Intermediate Hamiltonians for a potential that changes its power in two dimensions

In the continuum in two dimensions, H = −∇² + V(r) (ħ = 1, mass ½), with V(r) = 30(1 + r²)^(3/2). Bound the lowest level E with m = 0 and with |m| = 1, by splitting off a solvable harmonic Hamiltonian H₀ and projecting the rest on N functions. Errors, in brackets, are relative to the kinetic energy.

Bounds are rounded outwards (lower ones down, upper ones up). Errors come from the printed numbers; those marked "under" are worst cases, rounded up.

Write H = H₀ + W with W > 0. By Cauchy–Schwarz, W ≥ Σ|i⟩(B⁻¹)ᵢⱼ⟨j| for any N functions, where Bᵢⱼ = ⟨i|1/W|j⟩. Bazley takes H₀'s lowest eigenstates, so the levels are bounded below by those of an N×N matrix, but capped at the first level of H₀ that is left out. Ritz's upper bound uses ⟨i|W|j⟩ in place of B⁻¹. Integrals and eigenvalues are enclosed in interval arithmetic, and errors are measured from the middle of a validated node count's interval. The tables give that matrix's lowest eigenvalue (the lower end of its enclosure), the cap, and the resulting bounds.

For m = 0, 43.85551495 < E < 43.85551496, with a kinetic energy near 7.12, and the next level is between 73.03493 and 73.03494, with a kinetic energy near 22.7. The base potential 27 + 36r² leaves W = −27 − 36r² + 30(1 + r²)^(3/2). H₀'s levels begin 39, 63 and 87, and its first two reduced radial functions are √r e^(−3r²) and (1 − 6r²)√r e^(−3r²). In the first, ⟨1/W⟩ ≈ 0.228768, whose inverse 4.37124 replaces ⟨W⟩ ≈ 5.08239. For N = 2, with normalized functions, B ≈ [[0.228767909, 0.0665241224], [0.0665241224, 0.142077976]] and B⁻¹ ≈ [[5.0602214, −2.3693101], [−2.3693101, 8.1477532]].
N | matrix's lowest | cap | lower | Ritz | lower, next level
1 | 43.371 | 63 | 43.37 (6.8%) | 44.09 (3.3%) | 63.0 (44%)
2 | 43.854543 | 87 | 43.85454 (0.014%) | 43.85588 (0.0051%) | 71.3 (7.6%)
3 | 43.854556 | 111 | 43.85455 (0.014%) | 43.85569 (0.0025%) | 72.983 (0.23%)
4 | 43.8554570 | 135 | 43.855457 (0.00081%) | 43.855529 (0.00020%) | 73.0308 (0.018%)
6 | 43.8555149255 | 183 | 43.855514925 (4.2×10⁻⁷%) | 43.855514960 (under 2×10⁻⁷%) | 73.034878 (0.00025%)

Lowering the base to 36r² − 9 makes W more nearly constant, but lowers the caps. In its lowest state, ⟨1/W⟩ ≈ 0.02442841, whose inverse 40.9359 replaces ⟨W⟩ ≈ 41.0824. For N = 2, with normalized functions, B ≈ [[0.024428414, 0.0013477877], [0.0013477877, 0.021607105]] and B⁻¹ ≈ [[41.077305, −2.5622815], [−2.5622815, 46.440900]].
N | matrix's lowest | cap | lower | Ritz | lower, next level
1 | 43.9359 | 27 | 27.0 (237%) | 44.09 (3.3%) | 27.0 (203%)
2 | 43.855396 | 51 | 43.85539 (0.0018%) | 43.85588 (0.0051%) | 51.0 (97%)
3 | 43.855410 | 75 | 43.85541 (0.0015%) | 43.85569 (0.0025%) | 73.0336 (0.0059%)
4 | 43.8555040 | 99 | 43.855504 (0.00015%) | 43.855529 (0.00020%) | 73.03454 (0.0017%)
6 | 43.8555149487 | 147 | 43.855514948 (under 2×10⁻⁷%) | 43.855514960 (under 2×10⁻⁷%) | 73.034921 (under 0.00009%)
The cap sets the lower bound on E at N = 1.
The lowered base gives the better lower bound on E at N = 2, 3, 4 and 6.

For |m| = 1, 58.0956560 < E < 58.0956561, with a kinetic energy near 14.6, and the next level is between 88.22583 and 88.22584, with a kinetic energy near 30.9. With the base 27 + 36r², H₀'s levels begin 51, 75 and 99, and its first two reduced radial functions are r^(3/2) e^(−3r²) and (1 − 3r²)r^(3/2) e^(−3r²). In the first, ⟨1/W⟩ ≈ 0.162244, whose inverse 6.16356 replaces ⟨W⟩ ≈ 7.71164. For N = 2, with normalized functions, B ≈ [[0.1622438, 0.06129904], [0.06129904, 0.1184425]] and B⁻¹ ≈ [[7.661724, −3.965268], [−3.965268, 10.49511]].
N | matrix's lowest | cap | lower | Ritz | lower, next level
1 | 57.164 | 75 | 57.16 (6.4%) | 58.72 (4.3%) | 75.0 (43%)
2 | 58.08803 | 99 | 58.0880 (0.052%) | 58.1003 (0.032%) | 86.0 (7.2%)
3 | 58.09355 | 123 | 58.0935 (0.015%) | 58.09602 (0.0025%) | 88.05 (0.57%)
4 | 58.095388 | 147 | 58.09538 (0.0019%) | 58.095719 (0.00043%) | 88.2219 (0.013%)
6 | 58.095655945 | 195 | 58.09565594 (under 2×10⁻⁶%) | 58.09565604 (under 5×10⁻⁷%) | 88.22560 (0.00076%)

Lowering the base to 36r² − 9 makes W more nearly constant, but lowers the caps. In its lowest state, ⟨1/W⟩ ≈ 0.0230806, whose inverse 43.3264 replaces ⟨W⟩ ≈ 43.7116. For N = 2, with normalized functions, B ≈ [[0.0230806262, 0.00199496662], [0.00199496662, 0.0202339375]] and B⁻¹ ≈ [[43.698783, −4.3084849], [−4.3084849, 49.846713]].
N | matrix's lowest | cap | lower | Ritz | lower, next level
1 | 58.326 | 39 | 39.0 (131%) | 58.72 (4.3%) | 39.0 (159%)
2 | 58.095138 | 63 | 58.09513 (0.0036%) | 58.1003 (0.032%) | 63.0 (82%)
3 | 58.095436 | 87 | 58.09543 (0.0015%) | 58.09602 (0.0025%) | 87.0 (4.0%)
4 | 58.0956064 | 111 | 58.095606 (0.00034%) | 58.095719 (0.00043%) | 88.22539 (0.0014%)
6 | 58.0956559999 | 159 | 58.09565599 (under 8×10⁻⁷%) | 58.09565604 (under 5×10⁻⁷%) | 88.225775 (0.00019%)
The cap sets the lower bound on E at N = 1.
The lowered base gives the better lower bound on E at N = 2, 3, 4 and 6.